Thermal correlation of the spin-½ transverse-field Ising ferromagnet on the diamond lattice with two types of bond at T = 3

The infinite diamond lattice has sites A and B in each cell (x,y,z). With a bare letter meaning cell 0, the bonds of type 1 are the translates of A–B and A–B(−1,0,0); those of type 2 are the translates of A–B(0,−1,0) and A–B(0,0,−1). Each site has Pauli matrices X, Y, Z, and H is the sum of −XᵢXⱼ over bonds of type 1, −(1/2) XᵢXⱼ over bonds of type 2 and −3 Zᵢ over sites. Bound ⟨X₁X₂⟩, where spin 1 is on A and spin 2 is on B, in any equilibrium state at temperature T = 3 that has all of H's symmetries.

Bounds are rounded outwards (lower ones down, upper ones up), unless marked "about". Gaps come from the printed numbers.

In equilibrium no local operator a can lower the free energy, which gives the energy–entropy balance ⟨a†[H,a]⟩/T ≥ ⟨a†a⟩ ln(⟨a†a⟩/⟨aa†⟩). The right side is convex, and so at least its tangent (1 + t)⟨a†a⟩ − c⟨aa†⟩ whenever c ≥ eᵗ.

Number the nearby sites 3 = B(−1,0,0), 4 = B(0,−1,0), 5 = B(0,0,−1), 6 = A(1,0,0), 7 = A(0,1,0), 8 = A(0,0,1). Then [H, X₁] = −6iY₁ and [H, Z₁] = 2iY₁X₂ + 2iY₁X₃ + iY₁X₄ + iY₁X₅, and so on. Symmetry, with complex conjugation, reduces the averages needed below to m₁ = ⟨X₁X₂⟩, m₂ = ⟨Y₁Y₂⟩, m₃ = ⟨Z₁Z₂⟩, m₄ = ⟨X₁X₄⟩, m₅ = ⟨X₂X₃⟩, m₆ = ⟨X₂X₄⟩, m₇ = ⟨Z₁X₂X₃⟩, m₈ = ⟨Z₁X₂X₄⟩ and m₉ = ⟨Z₁⟩. Each inequality is scaled to whole numbers.

For a lower bound:
a = X₁X₂ + Y₁Y₂ − Z₁Z₂ has ⟨a†a⟩ = 3 + 2m₁ + 2m₂ − 2m₃, ⟨aa†⟩ = 3 + 2m₁ + 2m₂ − 2m₃ and ⟨a†[H,a]⟩ = 8m₁ + 8m₄ + 8m₅ + 8m₆, and with t = 0, c = 1 gives m₁ + m₄ + m₅ + m₆ ≥ 0.
a = Z₂ − X₁X₂ − Y₁Y₂ + Z₁ has ⟨a†a⟩ = 4, ⟨aa†⟩ = 4 and ⟨a†[H,a]⟩ = 12m₁ − 4m₂ + 8m₄ + 8m₇ + 8m₈, and with t = 0, c = 1 gives 3m₁ − m₂ + 2m₄ + 2m₇ + 2m₈ ≥ 0.
a = Z₂ − iX₁Y₂ + iY₁X₂ − Z₁ has ⟨a†a⟩ = 4 − 4m₁ − 4m₂ − 4m₃, ⟨aa†⟩ = 4 + 4m₁ + 4m₂ − 4m₃ and ⟨a†[H,a]⟩ = −8 + 16m₁ + 8m₂ + 8m₃ + 8m₄ − 8m₅ − 8m₆, and with t = 1/2, c = 5/3 gives −3 + 27m₁ + 23m₂ + 3m₃ + 4m₄ − 4m₅ − 4m₆ ≥ 0.
a = X₂ + iY₂ + X₁ + iY₁ has ⟨a†a⟩ = 4 + 2m₁ + 2m₂ − 4m₉, ⟨aa†⟩ = 4 + 2m₁ + 2m₂ + 4m₉ and ⟨a†[H,a]⟩ = −24 − 4m₁ − 12m₂ − 4m₃ + 4m₄ + 4m₇ + 4m₈ + 28m₉, and with t = −2, c = 1/7 gives −18 + 5m₁ − 9m₂ − 7m₃ + 7m₄ + 7m₇ + 7m₈ + 31m₉ ≥ 0.
Stationarity, ⟨[H, X₁Y₂]⟩ = 0, gives 3m₁ − 3m₂ − m₇ − m₈ − m₉ = 0.
Added with weights 20, 12, 5, 1, 31, these make −33 + 289m₁ + m₂ + 8m₃ + 71m₄ ≥ 0. As no m exceeds 1 in size, m₁ ≥ −47/289, about −0.163.

For an upper bound:
a = Z₂ + X₁X₂ + Z₁ has ⟨a†a⟩ = 3 + 2m₃, ⟨aa†⟩ = 3 + 2m₃ and ⟨a†[H,a]⟩ = −4m₁ + 8m₂ + 4m₄ − 4m₇ − 4m₈ + 8m₉, and with t = 0, c = 1 gives −m₁ + 2m₂ + m₄ − m₇ − m₈ + 2m₉ ≥ 0.
a = X₂ + X₁Z₂ + iY₁ + iZ₁Y₂ has ⟨a†a⟩ = 4 − 4m₃, ⟨aa†⟩ = 4 + 4m₃ and ⟨a†[H,a]⟩ = −12m₁ − 20m₂ + 8m₄, and with t = 0, c = 1 gives −3m₁ − 5m₂ + 6m₃ + 2m₄ ≥ 0.
a = Z₂ + iX₁Y₂ − iY₁X₂ − Z₁ has ⟨a†a⟩ = 4 + 4m₁ + 4m₂ − 4m₃, ⟨aa†⟩ = 4 − 4m₁ − 4m₂ − 4m₃ and ⟨a†[H,a]⟩ = 8 + 16m₁ + 8m₂ − 8m₃ + 8m₄ + 8m₅ + 8m₆, and with t = 2, c = 15/2 gives 31 − 55m₁ − 59m₂ − 31m₃ + 4m₄ + 4m₅ + 4m₆ ≥ 0.
a = X₂ − iY₂ − Z₁X₂ + iZ₁Y₂ has ⟨a†a⟩ = 4 − 4m₃, ⟨aa†⟩ = 4 + 4m₃ − 8m₉ and ⟨a†[H,a]⟩ = 24 + 12m₁ + 4m₂ − 24m₃ + 8m₄, and with t = 2, c = 15/2 gives 39 + 6m₁ + 2m₂ + 51m₃ + 4m₄ − 90m₉ ≥ 0.
Stationarity, ⟨[H, X₁Y₂]⟩ = 0, gives −3m₁ + 3m₂ + m₇ + m₈ + m₉ = 0.
Added with weights 91, 10, 7, 3, 91, these make 334 − 761m₁ − 2m₂ − 4m₃ + 151m₄ + 28m₅ + 28m₆ + 3m₉ ≥ 0. As no m exceeds 1 in size, m₁ ≤ 550/761, about 0.723.

Imposing this for every a on k connected sites, at 12 equally spaced t up to ±2.75, with stationarity and positive density matrices on k + 1 sites, is a semidefinite program. Gaps are relative to the last interval's midpoint, 0.243.
k | shapes of k sites | unknown averages | m₁ ≥ | m₁ ≤ | gap | time
1 | 1 | 7 | −0.334 | 0.917 | 515% | 0.05 s
2 | 2 | 33 | 0.065 | 0.432 | 151% | 0.2 s
3 | 3 | 299 | 0.138 | 0.347 | 86% | 4 s

At k = 3, the range is [−0.731, 0.731] without the balance inequalities, [0.122, 0.449] with only the negative t, [0.113, 0.366] with only the positive t, and [0.123, 0.364] with four t up to ±2.25. Leaving out stationarity gives [0.078, 0.432]. At other temperatures, with the t spaced to suit, it is [0.070, 0.095] at T = 12, [0.112, 0.200] at T = 6, [0.133, 0.384] at T = 3/2 and [0.136, 0.331] at T = 3/4.